Resonant atoms and molecules on the kagome lattice at filling 2

Each site of the infinite kagome lattice (corner-sharing triangles) holds any number of atoms a and molecules b, with n = n_a + 2n_b. A site has 4 neighbours.
H = −Σ_⟨ij⟩ K_ij + Σ u_i, with K_ij = a_i†a_j + ½b_i†b_j + h.c. and u = 6n(n − 1) + 12n_b − 3(b†a² + h.c.).
Bound e, the lowest energy per site at mean density ⟨n⟩ = 2.

Bounds and percentage ranges are rounded outwards (lower ends down, upper ends up), and the tail's coefficients down. Gaps and other percentages come from the printed numbers.

Anderson's bound writes H as a sum of overlapping cluster Hamiltonians h, each at least its lowest level. A chemical potential handles the density: replacing u by v = u − 11n shifts e by −22. Each h conserves N = Σ n, so small N can be diagonalized (levels at or near the minimum are rounded down, to certified floors). For the tail of large N, h is bounded by a sum of one-site floors, since ±K_ij ≤ n_i + n_j, and b†a² + h.c. ≤ 4n_b + ¼n_a(n_a − 1) gives u ≥ −(21/4)n + (21/4)n².
A bond has h = −K₁₂ + ¼(v₁ + v₂). For N = 0…5 the lowest levels are 0, −3.75, −6.535, −7.84, −7.8767, −6.475. For whole n the floor is 1.3125n² − 5.0625n ≥ 2n − 9.375 on each end, so h ≥ 2N − 18.75, which is at least −6.75 from N = 6 on. So e ≥ 22 + 2 × (−7.8767) ≥ 6.246.

For the star of bonds around a site, let h be 0.59u − 8.35n at the centre, plus the mean of 0.41u − 4.95n − 2K over its 4 neighbours. For N = 0…12 the lowest levels are 0, −8.488, −11.5, −13.455, −15.109, −16.515, −17.657, −18.478, −19.014, −19.2849, −19.2846, −18.992, −18.415, and none is below −17.564 from there to N = 16. For whole n the floor is 3.0975n² − 13.4475n ≥ 2n − 18.505 on the centre and 0.53812n² − 2.2757n ≥ 2n − 8.49288 on each of 4 tips, so h ≥ 2N − 52.477, which is at least −18.477 from N = 17 on. The stars add up to H with u replaced by u − 13.3n, so e ≥ 26.6 − 19.2849 ≥ 7.315.

Trial states bound e from above. The best Gutzwiller product of one-site states that was found has probabilities P(0), P(1), … ≈ 0.007, 0.206, 0.582, 0.191, 0.014, <0.001, … with |⟨a⟩| = 1.18 and |⟨b⟩| = 0.11. From its unrounded amplitudes, on-site energy 13.478 and hopping −5.562 give e ≤ 7.916. Products of clusters of 2 sites, holding 1/4 of the bonds, give 7.872. Those of 3 sites, holding 1/2 of the bonds, give 7.809.

In the table, a cluster's bonds first have equal weights within a class, each with its share of its ends. Then each u, n and bond gets its own weight. The chemical potential is optimized for every entry. Sectors up to the listed N are certified one by one, on symmetric states, which hold the lowest level by Perron–Frobenius. A star's rim is the bonds among its tips. Gaps from the reweighted bounds to 7.809 are relative to T = 5.61, the size of the hopping energy in the cluster product.
clusters | sites | N ≤ | states in the largest sector | e ≥ (equal) | e ≥ (reweighted) | gap | seconds
bonds | 2 | 18 | 195 | 6.246 | 6.246 | 28% | 0.1
pairs of adjacent bonds | 3 | 10 | 332 | 6.824 | 6.863 | 17% | 0.2
triangles | 3 | 10 | 122 | 6.874 | 6.874 | 17% | 0.06
stars | 5 | 19 | 27805 | 7.293 | 7.315 | 8.8% | 7
stars with their rims | 5 | 19 | 68986 | 7.234 | 7.315 | 8.8% | 31

Once averaged over the lattice's symmetries, a state has the same ⟨n⟩, ⟨u⟩ and ⟨K⟩ throughout each class, and reweighting exploits that. The optimum of the equally weighted stars with their rims has these uncertified averages:
part | averages | its best share of the class's u or K
α: 1 site of degree 4 | ⟨n⟩ = 2.00, ⟨u⟩ = 13.31 | 0.58
β: 4 sites of degree 2 | ⟨n⟩ = 2.00, ⟨u⟩ = 13.05 | 0.42
4 bonds α–β | ⟨K⟩ = 2.90 | 0.99
2 bonds β–β | ⟨K⟩ = 3.05 | 0.01
After reweighting, ⟨u⟩ = 13.20 on sites and ⟨K⟩ = 2.94 on bonds. Leaving the weights of n, of u or of the bonds unoptimized gives 7.257, 7.247 or 7.240. With all weights free, also making equivalent sites agree on every P(n) up to n = 5 gives 7.318. At the reweighted optimum (7.315) the 5-site cluster has N = 10, and P(n) ≈ 0.006, 0.190, 0.612, 0.182, 0.010, <0.001, … on a site of degree 4, against 0.007, 0.202, 0.589, 0.189, 0.013, <0.001, … in the cluster product. Thus 7.318 ≤ e ≤ 7.809, and the Gutzwiller bound is too high by 1.9% to 11% of T.

With the hopping scaled by s, using reweighted triangles:
s | e ≥ | Gutzwiller e ≤
1/4 | 10.393 | 10.652
1/2 | 9.567 | 10.280
3/4 | 8.331 | 9.226
5/4 | 5.293 | 6.467
3/2 | 3.635 | 4.926
2 | 0.167 | 1.661
As e is concave in s, the true hopping energy at s = 1 is at least (0.167 − 7.809)/1 = −7.642 and at most (7.809 − 9.567)/0.5 = −3.516.